The C4–C5 spin correlation in 2-borylpyrrole from energy bounds alone

2-Borylpyrrole, C₄H₆BN, is the planar ring NH–C(BH₂)–CH–CH–CH, numbered 1 to 5 in that order, with B6 on C2. The ring atoms lie on a circle in the yz plane, with z pointing from its centre to N1 and numbers increasing from +z towards +y, and outside bonds are radial (120° angles within substituents). It has N1–C2 = 1.39, C2–C3 = 1.41, C3–C4 = 1.41, C4–C5 = 1.40, C5–N1 = 1.35, C2–B6 = 1.51, N–H = 1.01, B–H = 1.19 and C–H = 1.09 Å. Ĥ is the Coulomb Hamiltonian of 6 π electrons (36 more are frozen) in 6 orbitals: π₁² π₂² π₃² of Hartree–Fock (RHF) in cc-pVDZ, and the 3 virtual π combinations closest to the STO-3G space. Its rounded integrals define a finite-basis problem, not the continuum one. Energies are in mEh, with totals counted from E(RHF) = −234.097 Eh. The Fock levels are π₁ −572 (48% on N1), π₂ −355 (35% on C3), π₃ −306 (38% on C2), π₄ 173 (53% on B6), π₅ 328 (34% each on C4 and C5) and π₆ 403 (36% on C2). Percentages are uncertified weights of orbitals on atoms and, below, of vectors in excitations i → a of the RHF determinant (only the largest are listed).

ψ is the lowest of 175 ¹A′ states (in Cs), and A is the C4–C5 spin correlation, the scalar product of the π spins on the two atoms. Operators are projected on these states. Atomic orbitals are the valence STO-3G functions, projected on the active orbitals and Löwdin-orthogonalized. Enclose ⟨A⟩ in ψ from the concavity of the lowest energy of Ĥ + λA, using a sharp floor under the second level and these trial states, found anew at each λ in fixed orbitals: configuration interaction truncated by excitation rank. Bounds are rounded outwards. Widths are taken from the printed bounds; other table entries, intermediate steps and diagnostics use unrounded values.

As exceptions, the worked example's bounds on ⟨A⟩, its δ, each λ* and ratios quoted in the text come from the printed numbers. The Ritz bound U is rounded up, and Temple's L down.

The RHF value is −0.19. A's spectrum lies between A₋ = −0.75 and A₊ = 0.25. With ψ as a trial state, the lowest ¹A′ level of Ĥ + λ(A + 0.19) obeys E₀(λ) ≤ E₀(0) + λ(⟨A⟩ + 0.19). So ⟨A⟩ is enclosed by a Ritz bound U ≥ E₀(0) and Temple's L = E − σ²/(β − E) ≤ E₀(±λ), where E and σ are a trial state's mean energy and spread. β is the second level (at λ = 0, 50% π₃ → π₄) rounded down, and is proved by an untimed Cholesky factorization after lifting the lowest state. λ is in mEh.

CISDT (120 functions) has U = −45.48. At λ = 100, L = −55.360 − 49.419²/(217 + 55.360) ≈ −64.33, so ⟨A⟩ ≥ −0.19 + (−64.33 + 45.48)/100 ≈ −0.38. At λ = −100, L = −42.092 − 36.920²/(200 + 42.092) ≈ −47.73, so ⟨A⟩ ≤ −0.19 + (−45.48 + 47.73)/100 ≈ −0.16.
λ | E | σ | β | L | ⟨A⟩
−500 | −85.37 | 44.6 | 138 | −94.30 | ≤ −0.09
−200 | −45.00 | 35.3 | 187 | −50.39 | ≤ −0.16
−100 | −42.09 | 36.9 | 200 | −47.73 | ≤ −0.16
−50 | −42.98 | 38.9 | 206 | −49.08 | ≤ −0.11
−20 | −44.29 | 40.5 | 209 | −50.78 | ≤ 0.08
0 | −45.49 | 41.8 | 211 | −52.29 | –
20 | −46.94 | 43.1 | 212 | −54.12 | ≥ −0.63
50 | −49.62 | 45.3 | 214 | −57.40 | ≥ −0.43
100 | −55.36 | 49.4 | 217 | −64.33 | ≥ −0.38
200 | −71.51 | 58.9 | 212 | −83.76 | ≥ −0.39
500 | −151.66 | 90.1 | 109 | −182.80 | ≥ −0.47

Summed over excited states, the uncertified curvature −E₀″(0) is χ = 2×0.204²/258 (50% π₃ → π₄) + 2×0.0646²/302 (47% π₂ → π₄) + 2×0.0657²/364 (32% π₃ → π₅) + 2×0.138²/412 (30% π₂ → π₅) + … ≈ 0.000672. If the uncertainty δ = U − L(0) = 6.81 and χ stayed constant, ±λ would give a width of 2δ/λ + χλ, which is least, 0.19, at λ* = √(13.62/0.000672) ≈ 140. Of the actual 0.22, rounding aside, about 58% comes from the errors of L, 32% from curvature and the rest from the error of U. Upper bounds E cannot replace L: doing so at λ = ±5 would claim [−0.2580, −0.2547], and miss the true −0.2599.

For each trial space, trying round λ in a range set by λ*, the excitation gap and A's spread, and with the width in units of 0.0702, the distance from RHF's −0.1897 to the uncertified true −0.2599:
trial | dimension | ms each | δ | λ* | best λ tried | lower | upper | width
RHF | 1 | <0.1 | 190 | 750 | 200, −500 | A₋ | A₊ | 14
CISD | 55 | 0.3 | 8.3 | 160 | 200, −100 | −0.40 | −0.14 | 3.7
CISDT | 120 | 0.6 | 6.8 | 140 | ±100 | −0.38 | −0.16 | 3.1
CISDTQ | 165 | 1 | 0.041 | 11 | ±10 | −0.268 | −0.252 | 0.23
CISDTQ5 | 174 | 1 | 0.013 | 6.2 | ±5 | −0.2643 | −0.2555 | 0.13

From CISDT to CISDTQ5, δ shrinks 520-fold and the width 25-fold. The RHF value, −0.18968, is first excluded by CISDTQ, and CISDTQ5 proves that correlation in this space lowers ⟨A⟩ by 0.0658 to 0.0747. ⟨A⟩ is negative, as CISD is the first to prove. Since separable states of two orbitals cannot go below −1/4, these two are entangled.